An acceptor in a spherical valence band without spin–orbit coupling under uniaxial strain

The Luttinger parameters are γ₁ = 1 and γ₂ = γ₃ = 0.3. With spin-1 matrices J, in effective atomic units, H = 1.1p² − 0.9(p·J)² − 0.05J_z² − 1/r. Enclose E, the lowest level with F_z = L_z + J_z = 1 and odd parity, in the 3D continuum.

Bounds are rounded outwards (lower ones down, upper ones up), and each ε up to which W ≥ 0 is proved is rounded down. Gaps and percentages come from the printed numbers.

The bands' inverse masses are 0.4 and 2.2. At p = 0 the states J_z = 1, 0, −1 have energies −0.05, 0 and −0.05, so the lowest edge is E₀ = −0.05. The kinetic energy is ½p·Gp for a 9×9 matrix G, whose symmetric choice has eigenvalues −0.5 (×3), 1.3 (×5) and 4. The momenta commute, so 0.9iε_abc J_c can be added to G_ab for free, which makes them 0.4 (×8) and 5.8.

The kinetic energy is at least 0.2p², and the sector's lowest Coulomb level has n = 2, so E ≥ −1/(2·0.4·2²) − 0.05 ≥ −0.3625. From above, the trial function r e^(−λr) with nℓ, m, spin = 2p, 0, 1 has ⟨H⟩ = 0.38λ² − 0.5λ − 0.05, and λ = 0.66 gives E ≤ −0.2144.

To prove E ≥ ε, show that H − ε has no negative eigenvalue. For a share t of the kinetic energy, write H − ε = [t(p² + λ²)/2 − 1/r] + W. The bracket is diagonal in the Sturmians, which are Coulomb functions with the common exponent λ and ⟨1/r⟩ = 1. Its entries are tλn − 1, with n = radial nodes + ℓ + 1, so only the first few are negative. W is a sum of squares ‖Xψ‖². Projecting each Xψ on a few Sturmians can only lower it, and leaves a finite matrix (Bazley–Fox).

Take t = 0.39, λ = 1.3 and ε = −0.3796, so that W = ½p·(G − 0.39)p + diag(0.00005, 0.05005, 0.00005). Drop the last term, which is positive. Let c₁ to c₉ be ψ's coefficients on (nℓ, m, spin) = (2p, 1, 0), (2p, 0, 1), (3p, 1, 0), (3p, 0, 1), (4p, 1, 0), (4p, 0, 1), (4f, 2, −1), (4f, 1, 0), (4f, 0, 1). The bracket is nonnegative on all others, and on these it gives
  0.014c₁² + 0.014c₂² + 0.521c₃² + 0.521c₄² + 1.028c₅² + 1.028c₆² + 1.028c₇² + 1.028c₈² + 1.028c₉².
Projected on n ≤ 3, the term in p·(G − t)p adds
  0.4016(c₁ + (135/139)c₂ + 0.005396c₃ − 0.3128c₅ − 0.3071c₆ + 1.682c₇ − 1.505c₈ + 0.9214c₉)²
  + 0.02278(c₂ − 0.09238c₃ + 0.09512c₄ − 0.05843c₅ − 0.2561c₆ + 0.8534c₇ − 0.7633c₈ + 0.4674c₉)²
  + 0.006294(c₃ + 0.03180c₄ + (√10/5)c₅ + 0.02011c₆ − 0.2938c₇ + 0.2628c₈ − 0.1609c₉)²
  + 0.006288(c₄ + (√10/5)c₆ − (12√3/73)c₇ + 0.2547c₈ − 0.1559c₉)²
  + 0.003250(c₅)²
  + 0.003250(c₆)²
  + 0.02578(c₇ − 0.5561c₈ + 0.3406c₉)²
  + 0.01460(c₈ − 0.2034c₉)²
  + 0.01096(c₉)².
The sum has the diagonal 0.416, 0.416, 0.528, 0.528, 1.07, 1.07, 2.21, 1.97, 1.39. Eliminating c₉ down to c₁ gives the pivots 1.39, 1.74, 1.56, 1.05, 1.05, 0.527, 0.527, 0.139, 0.046. With no negative pivots, E ≥ −0.3796.

Now every square is projected on n ≤ N + 1 and ℓ ≤ max ℓ + 1. The upper bound is Rayleigh–Ritz's on n ≤ N, with its own λ, and both are checked in interval arithmetic.
N | max ℓ | functions | λ | t | lower | upper | gap/binding | seconds, given λ
2 | 1 | 2 | 1.2 | 0.399 | −0.34271 | −0.3382 | 0.015 | 0.1
3 | 2 | 4 | 1.2 | 0.399 | −0.34239 | −0.3392 | 0.011 | 0.2
4 | 3 | 9 | 1.2 | 0.399 | −0.342235 | −0.34209 | 5.0e-4 | 0.2
6 | 5 | 22 | 1.2 | 0.399 | −0.3422125 | −0.342191 | 7.4e-5 | 0.2
8 | 6 | 38 | 1.2 | 0.399 | −0.3422080 | −0.3422033 | 1.6e-5 | 0.2
11 | 7 | 74 | 1.2 | 0.399 | −0.34220623 | −0.34220523 | 3.4e-6 | 0.2
15 | 8 | 118 | 1.2 | 0.399 | −0.34220575 | −0.34220552 | 7.9e-7 | 0.3
The binding energy obeys 0.29220552 ≤ E₀ − E ≤ 0.29220575, and relative gaps use its lower end. The earlier lower bounds fall short of the best upper one by 6.9% (heaviest mass) and 13% (the worked projection).

At N = 8 and λ = 1.2, a small t leaves more Sturmians with tλn < 1, and a large t makes W ≥ 0 fail sooner:
t | 1/(tλ) | W ≥ 0 is proved up to ε = | lower
0.04 | 20.8 | −0.0788 | none found
0.1 | 8.33 | −0.1220 | −0.34292
0.2 | 4.17 | −0.1940 | −0.34249
0.39 | 2.14 | −0.3308 | −0.3422153
0.399 | 2.09 | −0.3373 | −0.3422080

The best Ritz function's moments (uncertified), with the first trial's in brackets, are ⟨1/r⟩ ≈ 0.616 (0.330), ⟨r⟩ ≈ 2.04 (3.79), ⟨p²⟩ ≈ 1.53 (0.436), ⟨J_z⟩ ≈ 0.672 (1.00) and ⟨J_z²⟩ ≈ 0.682 (1.00). The weights of ℓ = 1, 3 and 5 are 0.99091, 0.00908 and 5.7e-6.

Other levels, bounded the same way:
sector | level | lower | upper | level − E ≥ | ≤
F_z = 1, even | 1 | −0.91876 | −0.91870 | −0.57656 | −0.57649
F_z = 0, even | 1 | −0.87550 | −0.87543 | −0.53330 | −0.53322
F_z = 0, odd | 1 | −0.36252 | −0.36249 | −0.02032 | −0.02028

The sector's lowest level of H + gJ_z² is concave in g, and its slope is the mean ⟨J_z²⟩. So the chords between lower bounds at ±g and E ≤ −0.34220552 enclose that mean.
g | lower at g | lower at −g | mean ≥ | ≤
0.01 | −0.33555000 | −0.34917426 | 0.665 | 0.697
0.002 | −0.34084876 | −0.34357574 | 0.6783 | 0.6852
0.0002 | −0.34206949 | −0.34234264 | 0.6801 | 0.6856